An octomino in the magnetic field B = 2

· · · ■
■ ■ ■ ■
■ ■ ■ ·

These unit squares have the origin at the picture's lower left corner. Bound the lowest eigenvalue λ₁ of the continuum (−i∇ − A)², with curl A = B and hard walls.

Bounds, including that on |A|, are rounded outwards (lower ones down, upper ones up). Percentages come from the printed bounds.

The flux is 2×8/2π = 2.55 quanta. Take A = B(0.1x − 0.6y + 0.6, 0.4x − 0.1y − 0.7).

hull corner | A/B | squared
(0, 2) | (−0.6, −0.9) | 1.17
(0, 0) | (0.6, −0.7) | 0.85
(3, 0) | (0.9, 0.5) | 1.06
(4, 1) | (0.4, 0.8) | 0.8
(4, 3) | (−0.8, 0.6) | 1
(3, 3) | (−0.9, 0.2) | 0.85

So |A| ≤ 1.09B, and by the triangle inequality no √λₙ moves faster than 1.09 per unit of B. If the bound so carried for level n exceeds Ritz value n − 1, Lehmann–Goerisch restores tight lower bounds below n. Each step thus spends at least one level. At B = 0, where Lehmann–Goerisch starts the chain from Liu's bound on a higher level, 3.4935 ≤ λ₁ ≤ 3.4937. Each row carries one bound to the next field, checks it against the Ritz value below it, and encloses λ₁ there.

at the old B | new B | carried bound | Ritz | λ₁
λ₁₇ ≥ 37.58 | 0.3 | (√37.58 − 0.327)² ≥ 33.67 | λ₁₆ ≤ 33.13 | 3.501 to 3.502
λ₁₆ ≥ 32.86 | 0.38 | (√32.86 − 0.0872)² ≥ 31.86 | λ₁₅ ≤ 31.40 | 3.506 to 3.507
λ₁₄ ≥ 30.76 | 0.56 | (√30.76 − 0.1962)² ≥ 28.62 | λ₁₃ ≤ 28.31 | 3.521 to 3.522
λ₁₃ ≥ 28.05 | 0.66 | (√28.05 − 0.109)² ≥ 26.90 | λ₁₂ ≤ 26.58 | 3.532 to 3.533
λ₁₂ ≥ 26.37 | 0.78 | (√26.37 − 0.1308)² ≥ 25.04 | λ₁₁ ≤ 24.77 | 3.548 to 3.549
λ₁₁ ≥ 24.63 | 0.86 | (√24.63 − 0.0872)² ≥ 23.77 | λ₁₀ ≤ 23.48 | 3.560 to 3.561
λ₁₀ ≥ 23.32 | 1.06 | (√23.32 − 0.218)² ≥ 21.26 | λ₉ ≤ 20.99 | 3.594 to 3.595
λ₉ ≥ 20.94 | 1.3 | (√20.94 − 0.2616)² ≥ 18.61 | λ₈ ≤ 18.38 | 3.645 to 3.646
λ₈ ≥ 18.35 | 1.5 | (√18.35 − 0.218)² ≥ 16.52 | λ₇ ≤ 16.32 | 3.694 to 3.695
λ₇ ≥ 16.26 | 1.64 | (√16.26 − 0.1526)² ≥ 15.05 | λ₆ ≤ 14.88 | 3.733 to 3.734
λ₆ ≥ 14.83 | 1.96 | (√14.83 − 0.3488)² ≥ 12.26 | λ₅ ≤ 12.13 | 3.835 to 3.836
λ₅ ≥ 12.11 | 2 | (√12.11 − 0.0436)² ≥ 11.80 | λ₄ ≤ 11.20 | 3.84894 to 3.84907

After 12 steps with 946 quintic functions (2.3 s), 3.84894 ≤ λ₁ ≤ 3.84907, a width of 0.037% of the magnetic shift, which is about 3.84907 − 3.4935 = 0.35557. Also 6.338 ≤ λ₂ ≤ 6.340 and 9.292 ≤ λ₃ ≤ 9.300. The Landau bound λ₁ ≥ B reaches 52% of λ₁, and the diamagnetic bound, which is the field-free 3.4935, reaches 91%. Uncertified, the field-free state has the position covariance C ≈ [0.325, 0.011; 0.011, 0.132], so its shift B² det C/tr C ≈ 0.374 in the best linear gauge is 1.05 times the true one.